Partition function of an Ising spin glass on a 2×4 patch of the triangular lattice

Spins σ = ±1 on sites a to h have H = −ΣJσσ′ over 13 bonds.
J = 1: ab, dh, fg
J = −1: ae, bf, bg, ch
J = 2: cd, cg, gh
J = −2: af, bc, ef
Bound ln Z at kT = 3.

Bounds are rounded outwards (lower ones down, upper ones up), and the gaps between them come from the printed numbers.

As a trial state, keep only the tree af, bc, bf, cd, cg, ef, gh. Correlations multiply along it, with t₁ = tanh(1/3) = 0.3215 and t₂ = tanh(2/3) = 0.5828, so the other bonds' J⟨σσ⟩ are: ab via f, t₁t₂; ae via f, −t₂²; bg via c, t₂²; ch via g, −t₂²; dh via cg, t₂³; fg via bc, t₁t₂². Gibbs–Bogoliubov adds (t₁t₂ − t₂² + t₁t₂² + t₂³)/T to 8 ln 2 + 6 ln cosh(2/3) + ln cosh(1/3), so ln Z ≥ 6.896. Retuning the tree's correlations gives 7.018, with bf moving most, to −0.63.

If a random tree contains each bond with probability ρ, then H is the mean of tree models with couplings J/ρ, and convexity bounds ln Z from above. With the two trees
ae, af, bc, bf, bg, dh, gh
ab, bc, cd, cg, ch, ef, fg
equally likely, ln Z ≤ 8 ln 2 + (9/2) ln cosh(2/3) + (5/2) ln cosh(4/3) ≤ 8.248. Weighting all spanning trees by Π|J| makes ρ = |J| times the effective resistance: it runs from 267/761 on ch to about 0.74 on cd. The unrounded values give 8.139.

Any n sites can hold Σρ ≤ n − 1, and within that limit the best ρ evens out |J|/ρ. Taking the densest part each time, and then contracting it, gives the bonds among b, c, d, g, h, with Σ|J| = 11 for four tree bonds; then the rest, with Σ|J| = 8 for three tree bonds. So ln Z ≤ 8 ln 2 + 4 ln cosh(11/12) + 3 ln cosh(8/9) ≤ 8.089, whatever the signs.

Splitting Z by the relative signs of some spins merges them into one, which feels the sum of their fields. Each line bounds one branch's ln Z with its own best ρ, after any constant ΣJσσ′/T among the merged spins.
c = h: field −2b + 3d + 4g; −1/3 + 7 ln 2 + ln cosh(4/3) + 2 ln cosh(1) + 3 ln cosh(8/9) ≤ 7.1494
c = −h: field −2b + d; 1/3 + 7 ln 2 + 2 ln cosh(5/6) + 3 ln cosh(2/3) + ln cosh(1/3) ≤ 6.4888
c = h = b: field a + 3d − f + 3g; −1 + 6 ln 2 + 2 ln cosh(1) + 3 ln cosh(8/9) ≤ 5.083
c = h = −b: field −a + 3d + f + 5g; 1/3 + 6 ln 2 + ln cosh(5/3) + ln cosh(1) + 3 ln cosh(8/9) ≤ 6.991
c = −h = b: field a + d − f − g; −1/3 + 6 ln 2 + 2 ln cosh(5/6) + 2 ln cosh(2/3) + ln cosh(1/3) ≤ 4.922
c = −h = −b: field −a + d + f + g; 1 + 6 ln 2 + 2 ln cosh(5/6) + 2 ln cosh(2/3) + ln cosh(1/3) ≤ 6.255
c = h = b = e: field 3d − 3f + 3g; −1 + 5 ln 2 + 2 ln cosh(7/6) + ln cosh(1) + ln cosh(2/3) ≤ 4.240
c = h = b = −e: field 2a + 3d + f + 3g; −1 + 5 ln 2 + 4 ln cosh(1) ≤ 4.201
c = h = −b = e: field −2a + 3d − f + 5g; 1/3 + 5 ln 2 + ln cosh(5/3) + 3 ln cosh(1) ≤ 6.109
c = h = −b = −e: field 3d + 3f + 5g; 1/3 + 5 ln 2 + ln cosh(5/3) + ln cosh(4/3) + ln cosh(1) + ln cosh(2/3) ≤ 6.157
c = −h = b = e: field d − 3f − g; −1/3 + 5 ln 2 + ln cosh(1) + 2 ln cosh(2/3) + ln cosh(1/3) ≤ 4.036
c = −h = b = −e: field 2a + d + f − g; −1/3 + 5 ln 2 + 2 ln cosh(5/6) + ln cosh(2/3) + ln cosh(1/3) ≤ 4.021
c = −h = −b = e: field −2a + d − f + g; 1 + 5 ln 2 + 2 ln cosh(5/6) + ln cosh(2/3) + ln cosh(1/3) ≤ 5.355
c = −h = −b = −e: field d + 3f + g; 1 + 5 ln 2 + ln cosh(1) + 2 ln cosh(2/3) + ln cosh(1/3) ≤ 5.370
The table sums Z over these branches and those of further splits, giving each its own retuned tree for the lower bound. The spins are picked greedily for the upper bound, in an untimed search. Gaps are relative to ln Z − 8 ln 2, which by enumeration is 1.617.
spins merged | ln Z ≥ | ln Z ≤ | gap | time
ch | 7.083 | 7.566 | 30% | 0.06 s
chb | 7.098 | 7.553 | 28% | 0.09 s
chbe | 7.143 | 7.376 | 14% | 0.1 s
chbef | 7.161 | 7.162 | 0.062% | 0.02 s

Of six rings of 3 bonds, aef, cdh and cgh are frustrated; of five rings of 4 bonds, abfe and bchg are frustrated. Enumeration gives the levels −15 (×2), −13 (×2), −11 (×4), −9 (×10), … and ln Z = 7.162. Bethe's choice ρ = 1 gives 7.172, which the bounds already show to be too high. At other temperatures, without branching, ln Z is bounded as follows.
T | tree ≥ | exact | reweighted ≤
12 | 5.63 | 5.65 | 5.73
6 | 5.89 | 5.96 | 6.24
3/2 | 11.08 | 11.13 | 13.55
3/4 | 20.76 | 20.77 | 26.04